A particle in a convex quadrilateral

The vertices are A(0, 0), B(4, 0), C(5, 2) and D(1, 2). Bound the lowest eigenvalue λ of the continuum −∇² with hard walls.

Bounds are rounded outwards (lower ones down, upper ones up), and mean energies are rounded up. Gaps and errors come from the printed bounds.

Each side has a linear function d that vanishes on it, and a point's distance from it is d/|∇d|.

side | function | length | value at (2, 1) | length/distance
AB | d₁ = y | 4 | 1 | 4
BC | d₂ = y + 8 − 2x | √5 | 5 | 1
CD | d₃ = 2 − y | 4 | 1 | 4
DA | d₄ = 2x − y | √5 | 3 | 5/3

The area is S = 8, the perimeter P = 12.4721, and the last column adds up to Q = 10.667. As d₁ + d₃ = 2, the inradius is R ≤ 2/(1 + 1) ≤ 1.000. With j = 2.4048255… the first zero of J₀, the classical inequalities for convex regions give:

name | inequality | bound
Hersch | λ ≥ (π/2R)² | 2.467
Makai | λ ≥ (πP/4S)² | 1.499
Faber–Krahn | λ ≥ πj²/S | 2.271
Pólya–Szegő | λ ≤ j²Q/2S | 3.856
Pólya | λ ≤ (πP/2S)² | 5.998

Next, |∇ψ|² = (∂yψ)² + (∂xψ)². The longest chords in these directions are 2×(0, 1) (between D and (1, 0)) and 4×(1, 0) (between D and C). On a chord t×v, the squared derivative along v costs at least π²/t², so λ ≥ π²(1/4 + 1/16) ≥ 3.084.

Barta's bound is the infimum of −∇²φ/φ for a positive φ. With φ = d₁^0.9 d₂^0.3 d₃^0.9 d₄^0.3 that ratio is

0.09/d₁² + 1.05/d₂² + 0.09/d₃² + 1.05/d₄² − 0.54/(d₁d₂) + 1.62/(d₁d₃) + 0.54/(d₁d₄) + 0.54/(d₂d₃) + 0.9/(d₂d₄) − 0.54/(d₃d₄).

Exact Bernstein coefficients on 12 triangles show it to be at least 1.98. At (2.5, 1), where d = (1, 4, 1, 4), it is 1.988. This bound is below Hersch's.

Crouzeix–Raviart elements prove λ₂ ≥ 5.07, so Temple's bound is mean − variance/(5.07 − mean). The trial states are d₁d₂d₃d₄ times a polynomial. The mean energy and variance below belong to the polynomial that is best for Temple, and Rayleigh's upper bound has its own.

degree | terms | mean | variance | Temple | Rayleigh | gap/Rayleigh | time
0 | 1 | 3.282 | 2.935 | 1.640 | 3.282 | 50% | 7 ms
1 | 3 | 3.282 | 2.935 | 1.640 | 3.282 | 50% | 10 ms
2 | 6 | 3.1462 | 0.3123 | 2.983 | 3.144 | 5.1% | 10 ms
4 | 15 | 3.141 | 0.137 | 3.069 | 3.139 | 2.2% | 20 ms
6 | 28 | 3.139 | 0.085 | 3.094 | 3.139 | 1.4% | 30 ms
8 | 45 | 3.139 | 0.058 | 3.108 | 3.137987 | 0.96% | 60 ms

Lehmann–Goerisch with 451 quintic finite-element functions gives 3.137900 ≤ λ ≤ 3.137903. Measured from the latter, Temple's error at degree 8 is about 360 times Rayleigh's. At D, with 116.6°, ψ grows as r^1.54, but these polynomials as r².